Stability against breakup of charges (+3, −1, −2, −1) of masses (∞, 10, 10, 1) in a plane

Four point charges move in a continuous plane, with H = Σ pᵢ²/2mᵢ + Σᵢ<ⱼ qᵢqⱼ/rᵢⱼ and ħ = 1. Particles 1 to 4 have charges +3, −1, −2, −1 and masses ∞, 10, 10, 1. E is the bottom of the spectrum. Labels such as 12 name groups of particles. Is there a bound state, and by how much?

All bounds are rounded outwards (lower ones down, upper ones up). Percentages come from the printed numbers and, except the first trial function's, are rounded down.

By the HVZ theorem the continuum starts at the lowest breakup into two fragments. A trial energy proves binding only against lower bounds on those. A fragment with no attraction counts as 0, and a pair with attraction −g/r and ν = 1/mᵢ + 1/mⱼ has −2g²/ν. Triples are bounded below by a verified local energy (Barta) or by their pairs. Upper bounds come from Gaussians or from their own breakups. Rounded outwards:
12: g = 3, ν = 0.1, energy −180
13: g = 6, ν = 0.1, energy −720
14: g = 3, ν = 1, energy −18
123: [−755.160, −752.169], at least 4.4% below its pair 13
124: [−188.524, −188.157], at least 4.5% below its pair 12
134: [−723.482, −722.018], at least 0.28% below its pair 13

The breakups are:
fragments | their charges | energy
123 + 4 | 0, −1 | [−755.160, −752.169]
134 + 2 | 0, −1 | [−723.482, −722.018]
13 + 24 | +1, −2 | −720
124 + 3 | +1, −2 | [−188.524, −188.157]
12 + 34 | +2, −3 | −180
14 + 23 | +2, −3 | −18
234 + 1 | −4, +3 | 0
The lowest is 123 + 4.

A first trial function is exp(−Σ aᵢⱼrᵢⱼ²), with a₁₂ = 190, a₁₃ = 5600, a₁₄ = 0.095 and the rest zero. Its kinetic energy is Σaν ≈ (190 × 0.1 + 5600 × 0.1 + 0.095 × 1) ≈ 579. Each ⟨1/r⟩ is √(2π/Ω), where Ω is the pair's resistance in a network of conductances aᵢⱼ: Ω₁₂ = 0.005263, Ω₁₃ = 1.786×10⁻⁴, Ω₁₄ = 10.53, Ω₂₃ = 0.005442, Ω₂₄ = 10.53, Ω₃₄ = 10.53. The potential energy is −3 × 34.55 − 6 × 187.6 − 3 × 0.7725 + 2 × 33.98 + 0.7725 + 2 × 0.7725 ≈ −1161. The total, about −582, is 23% short of −755.160.

Sums of such Gaussians, with every aᵢⱼ locally optimized as a random search adds terms, under a growing cap on their widths, give in ball arithmetic the upper bounds U. Margins are relative, and rounded down.
Gaussians | U | margin below −755.160 | below −752.169 (no proof) | seconds
1 | −582.1 | −23.0% | −22.7% | 0.07
3 | −727.1 | −3.72% | −3.34% | 0.2
8 | −747.2 | −1.06% | −0.661% | 0.7
20 | −751.786 | −0.447% | −0.0510% | 1.3
60 | −752.190 | −0.394% | 0.00279% | 2.9
200 | −752.194 | −0.393% | 0.00332% | 6.5

The best U is 0.025 below the fragments' own upper bound, but two upper bounds prove nothing. Binding stays unproved until 123 + 4 can be shown to lie above −752.194. A separate splitting of H into triples gives E ≥ −759.8, so the binding energy is at most 7.64.

In the last trial state (⟨1/r⟩ is rounded so as to raise the energy, and ⟨r⟩ is uncertified):
pairs | qᵢqⱼ | ⟨1/r⟩ | ⟨r⟩ | ⟨r⟩ of the pair alone
12 | −3 | 63.504 | 0.0349 | 0.0167
13 | −6 | 236.09 | 0.00854 | 0.00833
14 | −3 | 0.14883 | 10.6 | 0.167
23 | +2 | 51.352 | 0.0368 | –
24 | +1 | 0.14875 | 10.6 | –
34 | +2 | 0.14882 | 10.6 | –